Combining N-representability conditions on a budget: 6 electrons in 5 orbitals of molecular silicon dioxide

Molecular silicon dioxide (O₂Si, SMILES O=[Si]=O, with its heavy atoms numbered from the left). It lies along z. Bond lengths in Å: O1–Si, Si–O3 1.49. We keep 6 electrons in 5 localized RHF/cc-pVDZ orbitals, and freeze the other 24. Filled in the mean field: 1 = πx(O1–Si), 2 = πy(O1–Si), 3 = πy(Si–O3). Empty: 4 = πx*(O1–Si–O3), 5 = πy*(O1–Si–O3).

H = Σ h_pq E_pq + ½ Σ (pq|rs)(E_pq E_rs − δ_qr E_ps), where E_pq = a_p†a_q + b_p†b_q, and a and b annihilate up and down electrons. Our bounds are for this finite model, defined by these rounded integrals, with h_pq = h_qp, (pq|rs) = (qp|rs) = (rs|pq) and all others zero. All energies are in millihartree.
h11 = −2726, h22 = −2727, h33 = −1965, h44 = −1806, h55 = −1781, h14 = −290, h23 = 17, h25 = −291, h35 = −10
(11|11) = 653, (11|22) = 592, (11|33) = 196, (11|44) = 354, (11|55) = 335, (22|22) = 653, (22|33) = 198, (22|44) = 335, (22|55) = 354, (33|33) = 653, (33|44) = 335, (33|55) = 354, (44|44) = 367, (44|55) = 335, (55|55) = 367
(12|12) = 30, (14|14) = 71, (15|15) = 7, (23|23) = 2, (24|24) = 7, (25|25) = 71, (34|34) = 7, (35|35) = 71, (45|45) = 16
(11|14) = 131, (11|23) = −10, (11|25) = 114, (11|35) = −31, (22|14) = 114, (22|23) = −11, (22|25) = 131, (22|35) = −34, (33|14) = −31, (33|23) = −11, (33|25) = −34, (33|35) = 131, (44|14) = −1, (44|25) = 4, (44|35) = 4, (55|14) = 4, (55|23) = 1, (55|25) = −1, (55|35) = −1
(12|13) = −1, (12|15) = 8, (12|24) = 8, (12|34) = −2, (12|45) = 10, (13|15) = −1, (13|24) = −1, (13|34) = −1, (13|45) = 1, (14|23) = −6, (14|25) = 58, (14|35) = −4, (15|24) = 7, (15|34) = 1, (15|45) = −3, (23|25) = −8, (23|35) = −8, (24|34) = 1, (24|45) = −3, (25|35) = −2, (34|45) = −3

What is the best lower bound on the energy E of the lowest singlet that we can find, if the conditions that we add to P, Q and G may cost 500 in all? The variational 2-RDM (two-electron reduced density matrix) lower bound, or bootstrap, is a semidefinite program. Its unknowns are the one- and two-body moments (expectation values), and it minimizes ⟨H⟩ under conditions that the true state meets. The moments that it finds, the minimizer, need not be those of any state. They can be taken real, and averaged over spin rotations and the changes of orbitals' signs that leave H unchanged. We start with the sum rules ⟨N⟩ = 6, ⟨E_pq N⟩ = 6⟨E_pq⟩ and ⟨S²⟩ = 0, and with ⟨O†O⟩ ≥ 0 for every O that removes two electrons (the P condition), adds two (Q) or moves one (G).

For orbital 1, say, n1 = E11, m1 = 2 − n1, S1 is its spin, and z1, s1 and d1 project on zero, single and double occupation. A configuration lists the number of electrons in each orbital. The upper bound comes from a trial state, here the lowest singlet eigenvector, at −9022.558. Its main configurations, with their weights rounded down, are 22200 97.1%, 11211 0.99%, 22002 0.44%, 02220 0.43%, 20202 0.40%, 12210 0.18%. Numbers are computed in floating point unless they are called proved. Proved bounds are rounded outwards. Unproved energies and gains can be off by 1 in their last digit, as we round them so that they add up. Working uses the printed numbers, an expectation value given without working uses the unrounded moments, and a 0 may be a small number rounded.

P, Q and G give −9023.915, which leaves a gap of 1.357. We show a few of the moments, rounded, in units of 10⁻⁴. We mostly pick ones that differ a lot from the trial state's, or that a test below depends on.
moment | meaning | trial state | minimizer
d4 | πx*(O1–Si–O3) doubly occupied | 49 | 108
m1m3 | holes in πx(O1–Si) times holes in πy(Si–O3) | 10 | 156
m2m3 | holes in πy(O1–Si) times holes in πy(Si–O3) | 2 | 81
m3n4 | holes in πy(Si–O3) times electrons in πx*(O1–Si–O3) | 12 | 236
E32² | a pair from πy(O1–Si) to πy(Si–O3) | 81 | 103
E41² | a pair from πx(O1–Si) to πx*(O1–Si–O3) | −1293 | −1497
E53² | a pair from πy(Si–O3) to πy*(O1–Si–O3) | −1338 | −1528
Against the trial state, the minimizer changes the terms of H that move no electrons by +1.11. Among the others, it saves most on moving a pair from πx(O1–Si) to πx*(O1–Si–O3) (−1.44), then a pair from πy(Si–O3) to πy*(O1–Si–O3) (−1.35), then a pair from πy(O1–Si) to πy*(O1–Si–O3) (−0.73).
With K = n4 + n5 electrons excited, ⟨K(K − 1)⟩/⟨K⟩ would be 1 for double excitations alone. It is 1.00 in the trial state and 1.65 in the minimizer, whose excitations come in larger bunches.

Erdahl's T1 condition is ⟨O†O + OO†⟩ ≥ 0 for any sum O of products of three annihilators. The three-body terms cancel. T2 is like T1, but for products of a creator followed by two annihilators. The negative eigenvalues of the whole T1 matrix, over spin orbitals, add up to −476 in those units, with most weight on products of the orbitals 345 (20%), 235 (9%), 255 (8%) and 344 (7%). Those of T2 add up to −3500, led by 2†34 (6%), 5†34 (6%), 1†34 (6%) and 3†12 (4%).

To find the numbered tests, we scan thousands of simple inequalities at the minimizer, and pick a few that it breaks, favouring short ones with a large estimated gain.

T2′ extends T2 by letting each of its two squares add its own single annihilators, on any of the same orbitals, to O.
(1) This tests the amplitude for moving a pair from πy(Si–O3) to πy*(O1–Si–O3) with the T2′ operators u = m3a5, v = n4a5 and w = E53a3, writing (u,v) for ⟨u†v + vu†⟩.
(u,u) = ⟨m3 + 2 z3⟩ = 138 + 2(61) = 260
(v,v) = ⟨n4 + 2 d4⟩ = 303 + 2(108) = 519
(w,w) = ⟨1 − m3 − ½ n5 + z3 + ½ m3n5⟩ = 10000 − 138 − ½(327) + 61 + ½(261) = 9890
(u,v) = ⟨m3n4⟩ = 236
(u,w) = ⟨E53²⟩ = −1528
(v,w) = 0
For O = 7u − 3v + w, (O,O) = 49(260) + 9(519) + 9890 − 42(236) + 14(−1528) − 6(0) = −4003, which is impossible. The trial state gives 3412.

(2) An orbital that is empty or doubly occupied acts as a spin ½ (Anderson's pseudospin), which adding a pair flips. W = ¼[(n2 − 1)(n3 − 1) + (E23² + E32²)] is a product of the pseudospins of πy(O1–Si) and πy(Si–O3). It is ¼ or −¾ if neither is singly occupied, and otherwise 0. So W ≤ ¼(1 − s2).
⟨¼(1 − s2) − W⟩ = ⟨¼ m3 + ½ z2 − ¼ m2m3 − ½ E32²⟩ = ¼(138) + ½(53) − ¼(81) − ½(103) = −10.75, which is impossible. The trial state gives 8.

(3) This tests the amplitude for moving a pair from πy(Si–O3) to πy*(O1–Si–O3) with the T2′ operators u = m3a5, v = E45a4 and w = E53a3.
(u,u) = ⟨m3 + 2 z3⟩ = 138 + 2(61) = 260
(v,v) = ⟨n4 − d4 − 2 S4·S5⟩ = 303 − 108 − 2(10) = 175
(w,w) = ⟨1 − m3 − ½ n5 + z3 + ½ m3n5⟩ = 10000 − 138 − ½(327) + 61 + ½(261) = 9890
(u,v) = ⟨−½ m3n4⟩ = −½(236) = −118
(u,w) = ⟨E53²⟩ = −1528
(v,w) = 0
For O = 13u + 8v + 2w, (O,O) = 169(260) + 64(175) + 4(9890) + 208(−118) + 52(−1528) + 32(0) = −9300, which is impossible. The trial state gives 15347.

(4) An odd number of electrons in πx(O1–Si) leaves a net spin. With Y = m1 − 1 and T = S1 + 2 S4, Y + 2Tz is odd, so its square is at least 1, and averaging over rotations gives 3Y² + 4T² ≥ 3.
⟨Y²⟩ = ⟨1 − m1 + 2 z1⟩ = 10000 − 263 + 2(64) = 9865
⟨T²⟩ = ⟨¾ s1 + 3 s4 + 4 S1·S4⟩ = ¾(134) + 3(88) + 4(−79) = 48.5
⟨3Y² + 4T² − 3⟩ = 3(9865) + 4(48.5) − 30000 = −211, which is impossible. The trial state gives 26.4.

Braces limit O to some orbitals. Three sets in braces give the orbitals for each of O's three factors. We can ask that a few orbitals have a positive reduced density matrix, with only the electron numbers and spins that the other orbitals can complete. Its higher moments are new unknowns, shared with any other condition on those orbitals.
A condition's cost is its number of Lagrange multipliers: one for an equation or inequality, and r(r + 1)/2 for each spin block with r rows, which makes 1000 for P, Q and G. Its least eigenvalue is that of its matrix at the current minimizer, in the moments' units, with a row for each distinct product of operators. Its gain is the rise in the bound when we add it and solve again. A density matrix has a row for each allowed state. Higher moments are chosen to make the least eigenvalue as large as possible, even where kept conditions share them.
These are the candidates, each tried on its own. Some come from the tests. The others are of types drawn at random, with any orbitals picked from many choices for a large estimated gain, at this minimizer or at the one with another candidate added.
condition | cost | least eigenvalue | gain
(a) (4) alone | 1 | – | 0.015
(b) T2′ on {1,4} | 81 | −9.4 | 0.015
(c) density matrix of {3,4,5} | 91 | −8.7 | 0.892
(d) density matrix of {2,3,5} | 91 | −2.9 | 0.350
(e) density matrix of {1,3,5} | 91 | −4.4 | 0.430
(f) T2 on {2,3,5}†{3}{1,4} | 99 | −16 | 0.324
(g) T2′ on {3,5}†{3}{1,4} | 146 | −6.8 | 0.130
(h) T2 on {2,5}†{1,4}{1,3,5} | 308 | −23 | 0.131

Do the gains add? We try some pairs.
conditions | cost | sum of their gains | gain together
(a) and (b) | 82 | 0.030 | 0.015
(a) and (d) | 92 | 0.365 | 0.355
(a) and (e) | 92 | 0.445 | 0.430
(a) and (f) | 100 | 0.339 | 0.337
(b) and (f) | 180 | 0.339 | 0.338
(b) and (g) | 227 | 0.145 | 0.154
(c) and (d) | 182 | 1.242 | 0.955
(c) and (e) | 182 | 1.322 | 0.892
(c) and (g) | 237 | 1.022 | 0.897
(c) and (h) | 399 | 1.023 | 0.948
(d) and (g) | 237 | 0.480 | 0.522
(e) and (g) | 237 | 0.560 | 0.495
Of these pairs, (c) and (e) overlap most, by 0.430. (d) and (g) help each other most, by 0.042.

These are all the combinations that fit the budget and leave no room for another candidate.
conditions | cost | sum of their gains | gain together
(a), (b), (c), (d), (e) and (f) | 454 | 2.026 | 0.973
(a), (b), (c), (d) and (g) | 410 | 1.402 | 0.964
(a), (b), (c), (e) and (g) | 410 | 1.482 | 0.897
(a), (b), (c), (f) and (g) | 418 | 1.376 | 0.906
(a), (b), (c) and (h) | 481 | 1.053 | 0.948
(a), (b), (d), (e) and (g) | 410 | 0.940 | 0.932
(a), (b), (d), (f) and (g) | 418 | 0.834 | 0.630
(a), (b), (d) and (h) | 481 | 0.511 | 0.477
(a), (b), (e), (f) and (g) | 418 | 0.914 | 0.582
(a), (b), (e) and (h) | 481 | 0.591 | 0.626
(a), (b), (f) and (h) | 489 | 0.485 | 0.344
(a), (c), (d), (e) and (g) | 420 | 1.817 | 0.964
(a), (c), (d), (f) and (g) | 428 | 1.711 | 0.973
(a), (c), (d) and (h) | 491 | 1.388 | 1.010
(a), (c), (e), (f) and (g) | 428 | 1.791 | 0.906
(a), (c), (e) and (h) | 491 | 1.468 | 0.949
(a), (c), (f) and (h) | 499 | 1.362 | 0.954
(a), (d), (e), (f) and (g) | 428 | 1.249 | 0.948
(a), (d), (e) and (h) | 491 | 0.926 | 0.981
(a), (d), (f) and (h) | 499 | 0.820 | 0.644
(a), (e), (f) and (h) | 499 | 0.900 | 0.669
(a), (g) and (h) | 455 | 0.276 | 0.229
(b), (c), (d), (e) and (g) | 500 | 1.817 | 0.964
We keep (a), (c), (d) and (h). Adding up the separate gains would have chosen (a), (b), (c), (d), (e) and (f), and lost 0.037.

The gap is now 0.347. What is still wrong with the minimizer?
moment | meaning | trial state | minimizer
m1m3 | holes in πx(O1–Si) times holes in πy(Si–O3) | 10 | 25
m3n4 | holes in πy(Si–O3) times electrons in πx*(O1–Si–O3) | 12 | 27
m3n5 | holes in πy(Si–O3) times electrons in πy*(O1–Si–O3) | 201 | 212
E41² | a pair from πx(O1–Si) to πx*(O1–Si–O3) | −1293 | −1359
E52² | a pair from πy(O1–Si) to πy*(O1–Si–O3) | −1231 | −1280
Against the trial state, the minimizer changes the terms of H that move no electrons by +0.79. Among the others, it saves most on moving a pair from πx(O1–Si) to πx*(O1–Si–O3) (−0.46), then a pair from πy(O1–Si) to πy*(O1–Si–O3) (−0.35), then an electron from πy(Si–O3) to πy*(O1–Si–O3) (−0.21).

The negative eigenvalues of T1 add up to −44, led by 345 (19%), 144 (13%), 114 (9%) and 245 (9%). Those of T2 add up to −255, led by 1†35 (6%), 3†34 (6%), 4†14 (4%) and 4†35 (4%).

(5) An odd number of electrons in πx(O1–Si), πy(O1–Si), πy(Si–O3) and πy*(O1–Si–O3) leaves a net spin. With Y = m1 − m2 − m3 + n5 − 1 and T = S1 + S2 + S3 + S5, Y + 2Tz is odd, so 3Y² + 4T² ≥ 3.
⟨Y²⟩ = ⟨1 − m1 + 3 m2 + 3 m3 − n5 + 2 z1 + 2 z2 + 2 z3 + 2 d5 − 2 m1m2 − 2 m1m3 + 2 m1n5 + 2 m2m3 − 2 m2n5 − 2 m3n5⟩ = 9872
⟨T²⟩ = ⟨¾ s1 + ¾ s2 + ¾ s3 + ¾ s5 + 2 S1·S2 + 2 S1·S3 + 2 S1·S5 + 2 S2·S3 + 2 S2·S5 + 2 S3·S5⟩ = 93
⟨3Y² + 4T² − 3⟩ = 3(9872) + 4(93) − 30000 = −12, which is impossible. The trial state gives 24.8.

Leaving out each addition in turn would lose 0.000, 0.533, 0.062 and 0.055. So (4) could now be dropped. For comparison, P, Q and G would leave 0.368 with all of T1 at a cost of 875, or 0.007 with all of T2′ at a cost of 10455.

For the conditions that we kept, the Lagrange multipliers write H as a constant plus terms with nonnegative expectation values (a sum-of-squares certificate, too long to print). Rounding them and the trial state, checking in exact arithmetic and rounding the result outwards proves −9022.905 ≤ E ≤ −9022.557.
Evaluating the certificate in the trial state shows where the remaining gap is, rounded so as to add up: 0.006 in P, 0.061 in Q, 0.152 in G, 0.067 in the density matrix of {3,4,5}, 0.019 in the density matrix of {2,3,5} and 0.042 in T2 on {2,5}†{1,4}{1,3,5}. The other condition has under 0.001.